Anharmonic zero-point energy of HNBr

In dimensionless normal coordinates q ∈ ℝ³, without rotational and Coriolis terms, model HNBr by H = Σωᵢ(pᵢ² + qᵢ²)/2 + V₃ + V₄ + 3Σqᵢ⁶, with pᵢ = −i∂ᵢ. In cm⁻¹, ω₁ = 3363 (N–H stretch), ω₂ = 1207 (bend) and ω₃ = 640 (N–Br stretch), and

V₃ = −398q₁³ + 340q₁q₂² − 129q₁q₂q₃ − 30q₂³ − 32q₂²q₃ − 37q₃³,
V₄ = 60q₁⁴ − 193q₁²q₂² + 52q₁²q₂q₃ − 5.8q₁²q₃² + 17q₂⁴ + 6.2q₂²q₃² + 3.1q₃⁴.

These are the leading terms, rounded, of a fit to B3LYP/def2-TZVPP gradients, and the sextic wall is added by hand. Bound the lowest eigenvalue E. All claims are about this model, not about experiment.

Bounds, including any figure marked "at least", are rounded outwards (lower ones down, upper ones up), and the threshold for t is rounded up. Widths and percentages come from the printed numbers.

The wall is needed. Without it, the potential along q = t(1, 1, 0) is 2285t² − 88t³ − 116t⁴, negative beyond t = 4.08, so a wave packet moved out there has arbitrarily low energy.

The harmonic ground state has energy 2605, plus ¾(60 + 17 + 3.1) + ¼(−193 − 5.8 + 6.2) = 11.925 from V₄ and 16.875 from the wall. So E ≤ 2633.8. At second order, V₃'s mean slopes lower this by 427²/6726 + 45²/2414 + 71.5²/1280 = 31.94, and its three-quantum states by 17.98 (11.78 from q₁³). The result, 2583.88, is no bound.

For polynomials Wᵢ(q), ‖(∂ᵢ + Wᵢ)ψ‖² ≥ 0 says that pᵢ² ≥ ∂ᵢWᵢ − Wᵢ². So E ≥ L if the potential plus Σωᵢ(∂ᵢWᵢ − Wᵢ²)/2 − L is a sum of squares. A semidefinite program finds W and a Gram matrix of size 20, which are then made exact and checked. The slack is the distance from L to the best upper bound, 2587.40, relative to the 46.4 by which the harmonic state lies above that.

terms in Wᵢ | coefficients | L | slack | time
linear | 12 | 1795.1 | 1710% | 100 ms
linear, and qᵢ², qᵢ³ | 18 | 2230.1 | 770% | 100 ms
any quadratic (without qᵢ³) | 30 | 2118.3 | 1010% | 100 ms
cubic in qᵢ and one other mode | 48 | 2547.8 | 85% | 100 ms
any cubic | 60 | 2576.5 | 23% | 200 ms

Ritz's method gives E ≤ 2602.93 with up to 2 quanta (10 states), 2587.77 with up to 4 quanta (35 states), 2587.46 with up to 6 quanta (84 states) and 2587.40 with up to 14 quanta (680 states).

The last certificate's largest terms are

W₁ ≈ 0.995q₁ − 0.114q₁² − 0.092 + 0.05q₂² − 0.032q₁q₂²
W₂ ≈ 0.989q₂ + 0.138q₁q₂ − 0.07q₁²q₂ − 0.034q₁q₃ − 0.027
W₃ ≈ 1.01q₃ − 0.074 − 0.053q₃² − 0.03q₂ + 0.025q₂³

To first order, −398q₁³ calls for 3·(−398)/10089 = −0.12 as the coefficient of q₁² in W₁; the optimum has −0.11. The dual program is a relaxation: it minimizes the energy over moments of q that obey just these inequalities. The next table gives the fall in L when one Wᵢ alone is kept linear, and uncertified moments for linear W / cubic W / the best Ritz state.

mode | loss | ⟨q⟩ | ⟨q²⟩ | ⟨q⁴⟩
1 (3363) | 310 | −0.089 / 0.126 / 0.120 | 0.683 / 0.541 / 0.530 | 6.08 / 0.83 / 0.86
2 (1207) | 18 | 0.026 / 0.036 / 0.035 | 1.142 / 0.510 / 0.505 | 15.79 / 0.80 / 0.75
3 (640) | 16 | 0.030 / 0.101 / 0.095 | 0.819 / 0.501 / 0.490 | 3.17 / 0.75 / 0.71

Of the first row's slack, the second row (one-mode terms) removes 55%, and the fourth (those and pairs of modes) 95%. For this model of HNBr, 2576.5 ≤ E ≤ 2587.40, a width of 0.42% of E. The harmonic value 2605 is too high by at least 17, and the second-order one is not excluded. With the wall raised from 3, the same methods give [2598, 2620] (width 22) at 9 and [2661, 2704] (width 43) at 30.

Gaps and ratios use the printed bounds unless stated. Intermediate decimals and uncertified values are each rounded from full precision. The final lower bound is the row 'any cubic', and needs its whole certificate, not just the terms printed.